Four electrons on a ring with a lattice of five wells

Four electrons (ħ = m = 1) move in the continuum on a ring of circumference 10, with −5 ≤ x ≤ 5, in the potential v(x) = −0.2 cos(πx). They have the softened Coulomb repulsion w(r) = 1/√(r² + 0.25) along the chord r = (10/π)|sin(πΔx/10)|. E is the lowest singlet without flux. What does a flux Φ of half a quantum do?

Bounds, including those on w and one-electron levels, are rounded outwards (lower ones down, upper ones up). Gaps come from the printed numbers.

The lowest one-electron levels are:
Φ | orbital | free wavenumber | energy to first order in v | certified at least
0 | 1 | 0 | 0 + 0 | −0.005
0 | 2, 3 | ±(1/5)π | 0.197 + 0 ± 0 | 0.192, 0.192
0 | 4, 5 | ±(2/5)π | 0.790 + 0 ± 0 | 0.778, 0.778
½ | 1, 2 | ±(1/10)π | 0.049 + 0 ± 0 | 0.045, 0.045
½ | 3, 4 | ±(3/10)π | 0.444 + 0 ± 0 | 0.437, 0.437
Dropping w gives E ≥ −2 × 0.005 + 2 × 0.192 = 0.374, and w ≥ w(10/π) ≥ 0.310 for each of six pairs raises that to 2.234.

A preliminary trial state gives E ≤ 3.49. Bazley's inequality w ≥ P[P(w + c)⁻¹P]⁻¹P − c holds for any projection P and shift c > 0. If P keeps the orbital products with energy under the cutoff 3.49 + 6c, all others stay at or above 3.49, and a finite matrix gives the bound. Projected singly, the pairs in the orbitals (1,1,2,2), even or odd under exchange, would trade means for harmonic means:
pair | number | ⟨w⟩ | 1/⟨1/(w + 0.3)⟩ − 0.3
(1,1) even | 1 | 0.645 | 0.511
(1,2) odd | 3 | 0.645 − 0.258 ≈ 0.387 | 0.371
(1,2) even | 1 | 0.645 + 0.258 ≈ 0.903 | 0.727
(2,2) even | 1 | 0.718 | 0.538
That configuration's mean energy is about 0.374 + 0.645 + 3 × 0.387 + 0.903 + 0.718 ≈ 3.801. The cutoff 5.29 keeps 285 singlets and gives 3.463.

Rayleigh–Ritz gives upper bounds, and gaps are relative to w's effect, 3.10.
c | cutoff | states | lower | upper | gap | time
0.3 | 5.29 | 285 | 3.463 | 3.475 | 0.39% | 0.11 s
1 | 9.49 | 937 | 3.4704 | 3.4733 | 0.094% | 0.80 s
At the fixed cutoff 5.29, c = 0.015 gives 3.4601, c = 0.15 gives 3.4621, c = 0.3 gives 3.4636 and c = 0.33 gives only the omitted states' 5.29 − 6 × 0.33 = 3.31. Altogether 3.4704 ≤ E ≤ 3.4733.

The same method encloses the other states.
state | bound without w | main orbitals and weight | lower | upper | minus E
lowest triplet at Φ = 0 | 0.374 | degenerate | 3.3792 | 3.3817 | [−0.0941, −0.0887]
lowest quintet at Φ = 0 | 1.157 | degenerate | 3.83782 | 3.83824 | [0.36452, 0.36784]
lowest singlet at Φ = ½ | 0.180 | degenerate | 3.2777 | 3.2789 | [−0.1956, −0.1915]
lowest triplet at Φ = ½ | 0.572 | degenerate | 3.5339 | 3.5367 | [0.0606, 0.0663]
lowest quintet at Φ = ½ | 0.964 | degenerate | 3.64396 | 3.64438 | [0.17066, 0.17398]
The flux lowers the ground state by between 0.1003 and 0.1040. The ground state is a triplet at Φ = 0 and a singlet at Φ = ½.

Other repulsions give:
w | ground state at Φ = 0 | at Φ = ½ | shift
0.1/√(r² + 0.25) | triplet [0.69484, 0.69512] | singlet [0.51213, 0.51238] | [−0.18299, −0.18246]
0.25/√(r² + 0.25) | triplet [1.16233, 1.16332] | singlet [0.9975, 0.9987] | [−0.16582, −0.16363]
0.5/√(r² + 0.25) | triplet [1.9191, 1.9234] | singlet [1.7807, 1.7833] | [−0.1427, −0.1358]
1.5/√(r² + 0.25) | triplet [4.7765, 4.7840] | singlet [4.7026, 4.7072] | [−0.0814, −0.0693]